Infinite repulsion and resonating singlets on a graph of seven sites and ten bonds

N electrons, at most one to a site, have the one-particle Hamiltonian T for each spin. Enclose the lowest eigenvalue E₀ for
  (a) T = (−2c₁†c₂ − 2c₁†c₃ − c₁†c₄ − c₁†c₅ − 2c₁†c₆ − c₂†c₃ − c₄†c₅ − 2c₄†c₆ − 2c₅†c₆ − 2c₆†c₇ + h.c.) − 8c₁†c₁ − 14c₆†c₆; N = 6
  (b) T = (−c₁†c₂ − c₁†c₃ − 2c₁†c₄ − c₁†c₅ − 2c₁†c₆ − c₂†c₃ − 2c₄†c₅ − 4c₄†c₆ − 2c₅†c₆ − c₆†c₇ + h.c.) − 2c₁†c₁ − c₃†c₃ − 5c₄†c₄ − 9c₆†c₆; N = 6
  (c) T = (−c₁†c₂ − c₁†c₃ − c₁†c₄ − c₁†c₅ − c₁†c₆ − c₂†c₃ − c₄†c₅ − c₄†c₆ − c₅†c₆ − c₆†c₇ + h.c.) − c₁†c₁ + c₄†c₄ − c₆†c₆ + c₇†c₇; N = 6
  (d) T = (2c₁†c₂ + 2c₁†c₃ − c₁†c₄ + c₁†c₅ − c₁†c₆ − c₂†c₃ + c₄†c₅ − c₄†c₆ + c₅†c₆ − 2c₆†c₇ + h.c.) − 8c₁†c₁ + c₄†c₄ + c₅†c₅ − 2c₆†c₆ − 5c₇†c₇; N = 6

Bounds are rounded outwards (lower ones down, upper ones up). Percentages come from the rounded numbers as printed.

(a) Let P remove double occupancy, so that the Hamiltonian is H = PTP, summed over spins. For b = Σ vᵢcᵢ, the positive operator bPb†, summed over spins, acts as 2Σ vᵢ²(1 − nᵢ) minus the cross terms of b†b (Brandt and Giesekus). With b = 2c₁ + c₂ + c₃, c₁ + c₄ + c₅ + 2c₆, 2c₆ + c₇, the vᵢ² add to (5, 1, 1, 1, 1, 8, 1), and
  H = Σ bPb† − 36 + 2n₁ + 2n₂ + 2n₃ + 2n₄ + 2n₅ + 2n₆ + 2n₇.
Filling the six sites with the smallest coefficients gives E₀ ≥ −36 + 12 = −24.

Apply every b† of both spins to the vacuum, and then P. Each Pb† annihilates the result, since Pb†P = Pb† and b†² = 0. Up to a common factor, each b†↑b†↓ places one singlet (i,j) = (c†ᵢ↑c†ⱼ↓ + c†ⱼ↑c†ᵢ↓)/√2 with amplitude vᵢvⱼ. Two coverings of the same sites form loops together, and overlap by (−½)^(N/2 − loops). Each row collects the coverings with the same empty sites:
empty sites | state | squared norm
1 | 2(2,3)(4,5)(6,7) | 4
2 | 4(1,3)(4,5)(6,7) | 16
3 | 4(1,2)(4,5)(6,7) | 16
4 | 2(1,5)(2,3)(6,7) | 4
5 | 2(1,4)(2,3)(6,7) | 4
This state is not zero, the squares vanish on it, and it leaves only the costliest sites empty. The bounds meet, so E₀ = −24.

(b) With b = c₁ + c₂ + c₃, c₁ + 2c₄ + c₅ + 2c₆, c₆ + c₇, the vᵢ² add to (2, 1, 1, 4, 1, 5, 1), and
  H = Σ bPb† − 30 + 2n₁ + 2n₂ + n₃ + 3n₄ + 2n₅ + n₆ + 2n₇.
Filling the six sites with the smallest coefficients gives E₀ ≥ −30 + 10 = −20.

The projected product has the parts
empty sites | state | squared norm
1 | 2(2,3)(4,5)(6,7) | 4
2 | 2(1,3)(4,5)(6,7) | 4
3 | 2(1,2)(4,5)(6,7) | 4
4 | (1,5)(2,3)(6,7) | 1
5 | 2(1,4)(2,3)(6,7) | 4
The squares vanish on this state. Its energy is the rest of H with every nᵢ = 1, less the empty sites' coefficients averaged by these norms: ⟨H⟩ = −17 − (12·2 + 4 + 3)/17 = −320/17 ≤ −18.8235.

Hence −20 ≤ E₀ ≤ −18.8235, a gap of 65% of the trial energy's depth below the best single configuration (at −17). Numerically (uncertified) E₀ ≈ −18.9573, so the lower bound has 89% of the slack.

(c) With b = c₁ + c₂ + c₃, c₁ + c₄ + c₅ + c₆, c₆ + c₇, the vᵢ² add to (2, 1, 1, 1, 1, 2, 1), and
  H = Σ bPb† − 18 + 3n₁ + 2n₂ + 2n₃ + 3n₄ + 2n₅ + 3n₆ + 3n₇.
Filling the six sites with the smallest coefficients gives E₀ ≥ −18 + 15 = −3.

The projected product has the parts
empty sites | state | squared norm
1 | (2,3)(4,5)(6,7) | 1
2 | (1,3)(4,5)(6,7) | 1
3 | (1,2)(4,5)(6,7) | 1
4 | (1,5)(2,3)(6,7) | 1
5 | (1,4)(2,3)(6,7) | 1
So ⟨H⟩ = 0 − (2·3 + 3·2)/5 = −12/5 = −2.4.

Hence −3 ≤ E₀ ≤ −2.4, a gap of 43% of the trial energy's depth below the best single configuration (at −1). Numerically E₀ ≈ −2.5274, so the lower bound has 79% of the slack.

(d) With b = 2c₁ − c₂ − c₃, c₁ + c₄ − c₅ + c₆, c₆ + 2c₇, the vᵢ² add to (5, 1, 1, 1, 1, 2, 4), and
  H = Σ bPb† − 30 + 2n₁ + 2n₂ + 2n₃ + 3n₄ + 3n₅ + 2n₆ + 3n₇.
Filling the six sites with the smallest coefficients gives E₀ ≥ −30 + 14 = −16.

The projected product has the parts
empty sites | state | squared norm
1 | −2(2,3)(4,5)(6,7) | 4
2 | 4(1,3)(4,5)(6,7) | 16
3 | 4(1,2)(4,5)(6,7) | 16
4 | −2(1,5)(2,3)(6,7) | 4
5 | 2(1,4)(2,3)(6,7) | 4
So ⟨H⟩ = −13 − (36·2 + 8·3)/44 = −167/11 ≤ −15.1818.

Hence −16 ≤ E₀ ≤ −15.1818, a gap of 69% of the trial energy's depth below the best single configuration (at −14). Numerically E₀ ≈ −15.5499, so the lower bound has 55% of the slack.